Blume–Emery–Griffiths model on the lattice of A15 chains, with J₁, J₂, J₃, K₁, h and D

The infinite lattice of A15 chains has sites (0,2,−1), (2,−1,0), (2,1,0), (0,2,1), (−1,0,2), (1,0,2), repeated with periods (4,0,0), (0,4,0) and (0,0,4), with metric R² = x² + y² + z². Each site has a spin S = 0 or ±1, and H = Σ J SᵢSⱼ + Σ K Sᵢ²Sⱼ² + Σ D Sᵢ² − Σ h Sᵢ, counting each pair once, with couplings labelled by symmetry class.

class | R² | example | pairs per site
1 | 4 | (2,−1,0) to (2,1,0) | 1
2 | 6 | (2,1,0) to (0,2,1) | 4
3 | 14 | (−2,1,0) to (1,0,2) | 8

Bound the ground-state energy per site, E₀, for (J₁, J₂, J₃, K₁, h, D) = (3, 2, −1, 1, 17, 7), (10, −5, 1, 4, 15, 14) and (4, 2, −2, 2, 3, 11).

With spatial averages M = ⟨S⟩, Q = ⟨S²⟩, C = ⟨SᵢSⱼ⟩ and X = ⟨Sᵢ²Sⱼ²⟩, the energy per site is E = J₁C₁ + 4J₂C₂ + 8J₃C₃ + K₁X₁ − hM + DQ. An inequality that holds in every state of a small cluster can be averaged over all the cluster's symmetry images. That makes it a linear constraint on these moments in any configuration, periodic or not. Below, a, b, c, … are the values on a cluster's sites, in order, and brackets give the classes of their pairs. Each step adds a constraint that the last optimum violates, and minimizes E again. The steps were picked from a wider search, with the final certificate known.

For (3, 2, −1, 1, 17, 7), E = −17M + 7Q + 3C₁ + 8C₂ − 8C₃ + X₁. Term by term, E ≥ −36 at the moments (M, Q, C₁, C₂, C₃, X₁) = (1, 0, −1, −1, 1, 0).
On the site a (2,1,0), the integer N = a has ⟨N⟩ = M and ⟨N²⟩ = Q, so N(N−1) ≥ 0 gives L₁ = −M + Q ≥ 0. It was −1 at the last optimum; now linear programming gives E ≥ −29 at (1, 1, −1, −1, 1, 0).
On (2,1,0), (0,2,1) [in class 2], (a+b)(a+b−1) ≥ 0 gives L₂ = −M + Q + C₂ ≥ 0. It was −1; now E ≥ −21 at (1, 1, −1, 0, 1, 0).
On (2,−1,0), (2,1,0) [in class 1], (a+b−1)(a+b−2) ≥ 0 gives L₃ = 1 − 3M + Q + C₁ ≥ 0. It was −2; now E ≥ −15 at (1, 1, 1, 0, 1, 0).
On the sites of L₂, −a − b + ab ≥ −1 in all 3² states, so L₄ = 1 − 2M + C₂ ≥ 0. It was −1; now E ≥ −14 at (1/4, 3/4, −1, −1/2, 1, 0).
On (−2,1,0), (1,0,2) [in class 3], (b−a)(b−a−1) ≥ 0 gives L₅ = Q − C₃ ≥ 0. It was −1/4; now E ≥ −37/3 at (1/3, 1, −1, −1/3, 1, 0).
On the sites of L₃, (a+b)(a+b−1) ≥ 0 gives L₆ = −M + Q + C₁ ≥ 0. It was −1/3; now E ≥ −12 at (0, 1, −1, −1, 1, 0).
On the sites of L₃, −a² − b² + a²b² ≥ −1 in all 3² states, so L₇ = 1 − 2Q + X₁ ≥ 0. It was −1; now E ≥ −11 at (0, 1, −1, −1, 1, 1).
On the triangle a (−2,−1,0), b (0,2,1), c (1,0,2) [bc in class 2; ab, ac in 3], (b+c−a)(b+c−a−1) ≥ 0 gives L₈ = −M + 3Q + 2C₂ − 4C₃ ≥ 0. It was −3; now E ≥ −7 at (1/2, 1/2, 0, 0, 1/4, 0).
On the tetrahedron a (2,−1,0), b (2,1,0), c (1,0,2), d (3,0,2) [ab, cd in 1; ac, ad, bc, bd in 2], N = a+b+c+d has ⟨N⟩ = 4M and ⟨N²⟩ = 4Q + 4C₁ + 8C₂, so (N−2)(N−3) ≥ 0 gives L₉ = 3 − 10M + 2Q + 2C₁ + 4C₂ ≥ 0. It was −1; now E ≥ −13/2 at (3/4, 3/4, 1/2, 1/2, 5/8, 1/2).
The certificate is E + 13/2 = 2L₃ + 2L₄ + L₇ + 2L₈ + (1/2)L₉, in which no term is negative. From above, a search of periodic cells suggests S = 0 at (1,0,−2), (−2,−1,0), (2,5,0), (0,2,1), (3,0,2), (0,−2,3); otherwise S = +1, with periods (4,4,4), (4,−4,4), (−4,4,4) (24-site cell). Per cell SᵢSⱼ sums to 12 over 24, 48 over 96 and 120 over 192 pairs, which matches the optimum, so E₀ = −13/2.
Relative to the ordering energy (a uniformly random configuration’s energy minus this one’s), 46/9 + 13/2 = 209/18, the gap went 254%, 194%, 125%, 73%, 65%, 50%, 47%, 39%, 4.3%, 0, and dropping one constraint reopens it to 8.6% (L₃), 4.3% (L₄), 8.6% (L₇), 26% (L₈) or 4.3% (L₉). For general couplings the multipliers are 6J₃ + 2K₁ + D − J₁ on L₁, (h − 8J₂ − 12J₃ − 2K₁ − D)/2 on L₃, h − 2J₁ − 4J₂ − 8J₃ − 2K₁ − D on L₄, K₁ on L₇, −2J₃ on L₈ and (2J₁ + 8J₂ + 12J₃ + 2K₁ − h + D)/4 on L₉. Varying J₃ alone, the proof holds for −1 ≤ J₃ ≤ −3/4.

For (10, −5, 1, 4, 15, 14), E = −15M + 14Q + 10C₁ − 20C₂ + 8C₃ + 4X₁. With L₁ to L₉, E ≥ −57/2 at (1/2, 1/2, 0, 1, −1, 0).
On the sites of L₅, (a+b)(a+b−1) ≥ 0 gives L₁₀ = −M + Q + C₃ ≥ 0. It was −1; now E ≥ −47/2 at (−1/2, 1/2, −1, 1, −1, 0).
On the sites of L₉, N = c+d−a−b has ⟨N⟩ = 0 and ⟨N²⟩ = 4Q + 4C₁ − 8C₂, so N(N−1) ≥ 0 gives L₁₁ = Q + C₁ − 2C₂ ≥ 0. It was −5/2; now E ≥ −7 at (1, 1, 1, 1, 0, 1).
On (2,−1,0), (2,1,0), (−1,0,2) [ab in 1; ac, bc in 3], −2a − 2b − 3c + c² + ab + 2ac + 2bc + a²b² ≥ −2 in all 3³ states, so L₁₂ = 2 − 7M + Q + C₁ + 4C₃ + X₁ ≥ 0. It was −2; now E ≥ −11/2 at (1/2, 1/2, 1, 3/4, 0, 0).
On the sites of L₃, −ab + a²b² ≥ 0 in all 3² states, so L₁₃ = −C₁ + X₁ ≥ 0. It was −1; now E ≥ −11/3 at (1/3, 1/3, 0, 1/6, 0, 0).
On the tetrahedron a (−1,0,−2), b (2,−1,0), c (2,1,0), d (0,2,1) [bc in 1; cd in 2; ab, ac, ad, bd in 3], N = a+b+c+d has ⟨N⟩ = 4M and ⟨N²⟩ = 4Q + 2C₁ + 2C₂ + 8C₃, so (N−1)(N−2) ≥ 0 gives L₁₄ = 1 − 6M + 2Q + C₁ + C₂ + 4C₃ ≥ 0. It was −1/6; now E ≥ −18/5 at (2/5, 2/5, 0, 1/5, 1/10, 0).
The certificate is E + 18/5 = (7/5)L₁ + (51/5)L₁₁ + (8/5)L₁₂ + (11/5)L₁₃ + (2/5)L₁₄ + (1/5)X₁. Take S = +1 where x + y − z ≡ 1 mod 4; otherwise S = 0 (6-site cell). Per cell SᵢSⱼ sums to 0 over 6, 6 over 24 and 12 over 48 pairs, and the moments are (1/2, 1/2, 0, 1/4, 1/4, 0), so −18/5 ≤ E₀ ≤ −7/2. The gap, (2/5)·(1/4) = 1/10, comes from L₁₄ = 1/4. The search did not close it.
Relative to the ordering energy, 100/9 + 7/2 = 263/18, the gap went 171%, 137%, 24%, 14%, 1.1%, 0.68%, and dropping one constraint widens it to 2.4% (L₁), 137% (L₁₁), 10% (L₁₂), 14% (L₁₃) or 1.1% (L₁₄).

For (4, 2, −2, 2, 3, 11), E = −3M + 11Q + 4C₁ + 8C₂ − 16C₃ + 2X₁. With L₁ to L₁₄, E ≥ −11/2 at (−1, 1/2, −1, −1, 1/8, 0).
On the sites of L₃, (a+b)(a+b+1) ≥ 0 gives L₁₅ = M + Q + C₁ ≥ 0. It was −3/2; now E ≥ −3 at (0, 1, −1, −3/4, 3/8, 1).
On the sites of L₉, N = a+b+c+d has ⟨N⟩ = 4M and ⟨N²⟩ = 4Q + 4C₁ + 8C₂, so N(N−1) ≥ 0 gives L₁₆ = −M + Q + C₁ + 2C₂ ≥ 0. It was −3/2, but (0, 1, −1, 0, 3/4, 1) still reaches −3.
On the tetrahedron a (2,−1,0), b (2,1,0), c (0,2,1), d (−1,0,2) [ab in 1; bc, cd in 2; ac, ad, bd in 3], a² + c² + d² + ab − 2ac − 2ad − bc − bd + 2cd ≥ 0 in all 3⁴ states, so L₁₇ = 3Q + C₁ + C₂ − 5C₃ ≥ 0. It was −7/4; now E ≥ −31/56 at (3/8, 1/2, −3/28, −1/112, 31/112, 0).
On the sites of L₃, ab + a²b² ≥ 0 in all 3² states, so L₁₈ = C₁ + X₁ ≥ 0. It was −3/28; now E ≥ −1/2 at (0, 1/2, 0, −1/4, 1/4, 0).
The certificate is E + 1/2 = (1/2)L₇ + (3/2)L₈ + (1/2)L₁₃ + (3/2)L₁₆ + 2L₁₇ + L₁₈. Take S = −1 at (1,0,−2), (−2,−1,0), (2,5,0), (0,2,1), (3,0,2), (0,−2,3); S = +1 at (0,−2,−1), (2,1,0), (−2,3,0), (−1,0,2), (1,4,2), (0,2,5); otherwise S = 0, with periods (4,4,4), (4,−4,4), (−4,4,4) (24-site cell). Per cell SᵢSⱼ sums to 0 over 24, −24 over 96 and 48 over 192 pairs, which matches the optimum, so E₀ = −1/2.
Relative to the ordering energy, 74/9 + 1/2 = 157/18, the gap went 57%, 29%, 29%, 0.61%, 0, and dropping one constraint reopens it to 5.7% (L₇), 2.9% (L₈), 21% (L₁₆), 29% (L₁₇) or 0.61% (L₁₈). Dropping just L₁₃ costs nothing. For general couplings the multipliers are (2J₂ − 4J₃ − D)/2 on L₇, (5h − 10J₂ − 4J₃)/2 on L₈, (16J₂ + 8J₃ + 2K₁ + D − 2J₁ − 7h)/4 on L₁₃, (10J₂ + 4J₃ − 3h)/2 on L₁₆, 4J₂ − 2h on L₁₇ and (2J₁ − 20J₂ + 2K₁ + 7h + D)/4 on L₁₈. Varying h alone, the proof holds for 17/7 ≤ h ≤ 23/7.

The searches whose results were kept took 0.4 s.